A biaxial molecular magnet of spin 4 in a tilted field: bounds from sums of squares

A giant spin has the anisotropy D S_z² + E′(S_x² − S_y²), with D = −1 and E′ = −0.1, so that z is its easy axis and y its hard one. The Zeeman field is (10, 0, 0.8). On the 9 states of S = 4, with [S_x, S_y] = iS_z,
H = −0.1 S_x² + 0.1 S_y² − S_z² − 10 S_x − 0.8 S_z.
Bound the lowest eigenvalue E.

Bounds are rounded outwards (lower ones down, upper ones up). Gaps and percentages come from the printed numbers, unless stated otherwise.

A coherent state along the unit vector n has ⟨S_x²⟩ = 14 n_x² + 2, so ⟨H⟩ = −1.4 n_x² + 1.4 n_y² − 14 n_z² − 40 n_x − 3.2 n_z − 2. At n = (√0.96, 0, 0.2), E ≤ −43.735. At the unrounded minimum the curvatures of ⟨H⟩/S are 4.1785 and 11.615, so harmonic fluctuations would lower its −43.7360 by (√11.615 − √4.1785)²/4, to −44.2011 (uncertified). With m the projection on the unrounded best n, the states m = 3 and 2 lie 7.90 and 16.4 above m = 4, and |⟨4|H|2⟩| ≈ 2.81. Mixing m ≥ 2 gives E ≤ −44.2063 and m ≥ 0 gives E ≤ −44.2327.

Berezin–Lieb. H is an integral over coherent-state projectors, which resolve the identity, of a function found by S_x → 5 n_x and S_x² → 5·5.5 n_x² − 2.5. So E is at least that function's minimum on the sphere. The function is −2.75 n_x² + 2.75 n_y² − 27.5 n_z² − 50 n_x − 4 n_z + 2.5. Adding 31.625 (n² − 1) and completing squares, E ≥ 2.5 − 31.625 − 25²/28.875 − 2²/4.125 ≥ −51.740.

Real squares. Adding 1.28 times the Casimir S_x² + S_y² + S_z² = 20 gives H + 25.6 = 1.18 S_x² + 1.38 S_y² + 0.28 S_z² − 10 S_x − 0.8 S_z. Completing each square, E ≥ −25.6 − 5²/1.18 − 0.4²/0.28 ≥ −47.358. Equality would need the sharp values S_x ≈ 4.24, S_y = 0 and S_z ≈ 1.43, against ΔS_y ΔS_z ≥ |⟨S_x⟩|/2 ≈ 2.12.

Complex squares are positive too, and bring in the commutators:
A = 1.22 S_x + 0.41 iS_y − 4.68, A†A = 1.4884 S_x² + 0.1681 S_y² − 11.4192 S_x − 0.5002 S_z + 21.9024,
B = 0.32 S_z − 0.64 iS_y − 0.195, B†B = 0.4096 S_y² + 0.1024 S_z² − 0.2048 S_x − 0.1248 S_z + 0.038025.
With 1.32 times the Casimir,
H + 26.4 = 1.22 S_x² + 1.42 S_y² + 0.32 S_z² − 10 S_x − 0.8 S_z = A†A/1.22 + B†B/0.32 + r S_y² − 4.68²/1.22 − 0.195²/0.32,
where r = 1.42 − 0.41²/1.22 − 0.64²/0.32 ≈ 0.0022 > 0. So E ≥ −26.4 − 4.68²/1.22 − 0.195²/0.32 ≥ −44.472.

Diagonalization gives E ≤ −44.233826, which is about 0.498 below the best coherent state's −43.7360. Gaps are shares of that 0.498. The ground state's unrounded moments give ⟨A†A/1.22⟩ ≈ 0.15, ⟨B†B/0.32⟩ ≈ 0.084 and ⟨r S_y²⟩ ≈ 0.0027. The harmonic estimate is too high by 6.6%. The best sums of squares of polynomials of degree d in the spin give these bounds, beside the (uncertified) moments of their dual solutions. Each row has its own certificate, which isn't printed, so d = 1 can beat the rounded squares above.
d | operators | E ≥ | gap | ⟨S_x²⟩ | ⟨S_y²⟩ | ⟨S_z²⟩ | ⟨S_x⟩ | ⟨S_z⟩ | time
1 | 4 | −44.469312 | 47% | 14.81 | 0.96 | 4.24 | 3.83 | 0.63 | 20 ms
2 | 9 | −44.233831 | 0.0010% | 15.21 | 1.24 | 3.56 | 3.87 | 0.71 | 40 ms
exact | – | −44.233827 | – | 15.21 | 1.24 | 3.56 | 3.87 | 0.71 | –

For other spins, with the linear terms multiplied by S/4, the energy, that scale and each method's gap are below. The row S = 4 uses the figures above, and the others unrounded ones.
S | E ≤ | scale | Berezin–Lieb | real squares | d = 1 | d = 2
2 | −11.566 | 0.198 | 2110% | 767% | 109% | ≤0.01%
4 | −44.233 | 0.498 | 1507% | 627% | 47% | 0.0010%
8 | −172.619 | 1.11 | 1310% | 576% | 22% | ≤0.01%
16 | −681.565 | 2.33 | 1237% | 556% | 10% | ≤0.01%